Weighted clusters for the spin-1 bilinear-biquadratic model on the triangle-decorated fluorite net, J = (1, 1, 1), b = 0.2

Spins 1 sit on the infinite fluorite net with an extra site joined to both ends of every bond. Its 3D cell has eleven sites (A, B1, B2, C1 to C8), and B1(1,0,0) is B1 shifted by (1,0,0) cells. Each cell's 24 bonds form three symmetry classes:
class 1, J₁ = 1: A–B1, A–B1(1,0,0), A–B1(0,1,0), A–B1(0,0,−1), A–B2, A–B2(−1,0,0), A–B2(0,−1,0), A–B2(0,0,1) (original bonds, making a connected net)
class 2, J₂ = 1: A–C1, A–C2, A–C3(0,0,−1), A–C4, A–C5, A–C6, A–C7, A–C8 (making eight-arm stars)
class 3, J₃ = 1: B1–C2(−1,0,0), B1–C3, B1–C5(0,−1,0), B1–C8, B2–C1(1,0,0), B2–C4(0,1,0), B2–C6, B2–C7(0,0,−1) (making four-arm stars)
H = Σ J [Sᵢ·Sⱼ + b (Sᵢ·Sⱼ)²] counts each bond once, with b = 0.2 and ħ = 1. Bound the ground-state energy per site, e.

Bounds are rounded outwards (lower ones down, upper ones up). Unless stated otherwise, gaps and percentages come from the printed numbers.

Let c₁, c₂, c₃ be the means of ⟨S·S⟩ over each class and q₁, q₂, q₃ those of ⟨(S·S)²⟩ over each class. Then e = (8/11)c₁ + (8/11)c₂ + (8/11)c₃ + (8/55)q₁ + (8/55)q₂ + (8/55)q₃. One bond has S·S = −2, −1, 1 at total spin 0, 1, 2, with levels −1.2, −0.8, 1.2. Term by term, e ≥ −(24/11) × 1.2 > −2.6182.

Any state bounds e from above. These repeat a unit along the given cell vectors, perhaps with commuting or disjoint gates on top, so that interval arithmetic can evaluate them on the infinite lattice.
optimized unit | repeated by | e ≤
eleven unentangled spins | (1,0,0) (0,1,0) (0,0,1) | −0.4150
two 10-site and two 1-site clusters | (1,0,0) (0,1,2) (0,1,0) | −0.5260
two 10-site and two 1-site clusters joined by four 3-site gates | (1,0,0) (0,1,2) (0,1,0) | −0.5756

For Anderson's cluster bound, spread one cell's total couplings, 8 for c₁, 8 for c₂, 8 for c₃, 1.6 for q₁, 1.6 for q₂ and 1.6 for q₃, over the matching terms in a cluster, to make an operator W. Averaged over its symmetry copies, ⟨W⟩ = 11e in the ground state, so e ≥ λ/11 for its lowest eigenvalue λ. The weights can be tuned, and other terms added with weights that cancel over equivalent places, since neither changes that average. These are six of 37 clusters tried with tuned weights, each the best trade-off of bound and simplicity in its size range, except V, picked as a weaker contrast:
I, C1 with its two neighbours and one further site: C1, A, B2(−1,0,0), C2
II, a class-2 bond with three of its 15 neighbours: A, C1, B2(−1,0,0), C8, B1
III, B1 with six of its eight neighbours: B1, A(−1,0,0), A(0,−1,0), A(0,0,1), C3, C2(−1,0,0), C5(0,−1,0)
IV, C1 with its two neighbours and five further sites: C1, A, B2(−1,0,0), C2, B1(1,0,0), C6(−1,0,0), C4(−1,1,0), C7(−1,0,−1)
V, a class-1 square with four of its 36 neighbours: A, B1, A(−1,0,0), B2(−1,0,0), C1, C8, C2(−1,0,0), C6(−1,0,0)
VI, a class-1 square with six of its 36 neighbours: A, B1, A(−1,0,0), B2(−1,0,0), C1, C6(−1,0,0), C8, C2(−1,0,0), C3, C5(0,−1,0)

The table has certified lower bounds on e, with the number of free weights in brackets. The gap is from a row's best bound to the best trial state's energy, relative to 1.1574, that state's depth below the infinite-temperature energy 32/55.
cluster | sites | bonds by class | equal weights | tuned weights | added pair terms | added four-site terms | gap | seconds
I | 4 | 1+2+1 | −1.5788 | −1.4136 (2) | none free | none free | 72% | <0.1
II | 5 | 2+2+2 | −1.2716 | none free | none free | none free | 60% | <0.1
III | 7 | 3+3+3 | −1.1318 | none free | none free | none free | 48% | <0.1
IV | 8 | 2+2+5 | −1.2246 | −1.0313 (8) | −1.0287 (12) | −1.0238 (20) | 39% | 1
V | 8 | 4+4+4 | −1.0788 | none free | none free | none free | 43% | 0.1
VI | 10 | 4+4+6 | −1.0570 | −0.9750 (8) | −0.9641 (20) | not run | 34% | 15
On VI, tuned weights close 17% of the gap from −1.0570 and added pair terms 2.3%.

Number the sites of VI from 1 to 10. Each row's terms share its weight evenly.
for | terms | equal weight | mean in a ground state of that W | tuned weight
c₁ | 1–2, 2–3 | 4 | −0.458 | 5
c₁ | 1–4, 3–4 | 4 | −0.630 | 3
c₂ | 1–5, 3–6 | 4 | −1.002 | 3.2
c₂ | 1–7, 3–8 | 4 | −0.964 | 4.8
c₃ | 2–7, 2–8 | 8/3 | −0.612 | 4
c₃ | 2–9, 2–10 | 8/3 | −1.236 | 3.1
c₃ | 4–5, 4–6 | 8/3 | −0.670 | 0.9
q₁ | 1–2, 2–3 | 0.8 | 1.454 | 0.9
q₁ | 1–4, 3–4 | 0.8 | 1.381 | 0.7
q₂ | 1–5, 3–6 | 0.8 | 1.455 | 0.9
q₂ | 1–7, 3–8 | 0.8 | 1.607 | 0.7
q₃ | 2–7, 2–8 | 8/15 | 1.442 | 0
q₃ | 2–9, 2–10 | 8/15 | 2.216 | 2.2
q₃ | 4–5, 4–6 | 8/15 | 1.195 | −0.6
Equal weights let c₃ be −1.236 on 2–9 but −0.612 on the equivalent 2–7. Tuning gives these two terms the weights 1.6 and 2.0, and both means become −0.894 in a mixture of the tuned W's lowest states. For total Sᶻ = 0, 1, 2, 3, 4, W's lowest levels are −10.7269, −10.7269, −10.7269, −10.6269, −10.6215, and no other sector goes below the least of them. With these rounded weights, interval Cholesky factorization proves W ≥ −10.7270, so e ≥ −0.9752. The table's −0.9750 comes from a separate certificate, with the weights tuned to seven decimals.

That optimum still tells apart operators that the lattice makes equivalent. Added terms equalize the sets (a), (b) and (c) in turn, each the best of up to four tried, using eight of the twelve further free weights.
set | added terms | mean just before its turn | weight
(a) | (S·S)² on 5–6 | 1.105 | −0.05
(a) | (S·S)² on 7–8 | 1.114 | 0.17
(a) | (S·S)² on 7–9, 7–10, 8–9, 8–10 | 1.059 | 0.04
(a) | (S·S)² on 9–10 | 1.062 | −0.16
(b) | S·S on 1–6, 3–5 | −0.032 | −1.25
(b) | S·S on 1–8, 3–7 | 0.009 | 0.37
(b) | S·S on 1–9, 1–10, 3–9, 3–10 | 0.133 | 0.88
(c) | S·S on 5–6 | 0.516 | −0.97
(c) | S·S on 7–8 | 0.535 | 0.11
(c) | S·S on 7–9, 7–10, 8–9, 8–10 | 0.630 | 0.84
(c) | S·S on 9–10 | 0.914 | 0.02
The 14 earlier weights are now 5.67, 2.33, 3.78, 4.22, 4.26, 3.18, 0.56, 0.9, 0.7, 0.99, 0.61, 0.17, 1.77, −0.34. With this rounding, W ≥ −10.6187, so e ≥ −0.9654, a gain of 0.0098. With unrounded weights, the three steps bring 19%, 25% and 56% of the gain. The table's −0.9641 comes from a separate certificate, with all 20 free weights tuned to seven decimals.

The best lower bound is the table's entry for VI with added pair terms, whose certificate isn't printed. So −0.9641 ≤ e ≤ −0.5756, which is 0.1606 to 0.5491 below the unentangled state's −0.4150.
uncertified mean | optimum of cluster VI | best trial state | difference × coefficient in e
c₁ | −0.4185 | −0.3337 | 0.0617
c₂ | −0.9416 | −0.6337 | 0.2239
c₃ | −0.8278 | −0.7428 | 0.0618
q₁ | 1.3253 | 1.4336 | 0.0158
q₂ | 1.3821 | 1.5994 | 0.0316
q₃ | 1.6043 | 1.5599 | −0.0065
The last column adds up to 0.3883, which differs from cluster VI's gap of 0.3885 owing to rounding.

Retuning cluster IV, without added terms, at other values of b gives these bounds, beside some of its uncertified means:
b | e ≥ | q₁ | q₂ | q₃
−0.4 | −3.4097 | 1.89 | 2.64 | 2.32
−0.2 | −2.4537 | 1.70 | 2.32 | 2.13
0 | −1.6943 | 1.40 | 1.47 | 1.87
0.4 | −0.4212 | 1.31 | 1.27 | 1.39
0.6 | 0.1372 | 1.26 | 1.17 | 1.28
1 | 1.1689 | 1.17 | 1.09 | 1.15
Used as a trial state at another b, the original ground state has energy e + ((8/11)q₁ + (8/11)q₂ + (8/11)q₃)(b − 0.2), which can't be below that row's bound. Since e ≤ −0.5756, b = −0.2 gives (8/11)q₁ + (8/11)q₂ + (8/11)q₃ ≤ (−2.4537 + 0.5756)/(−0.4) ≤ 4.696.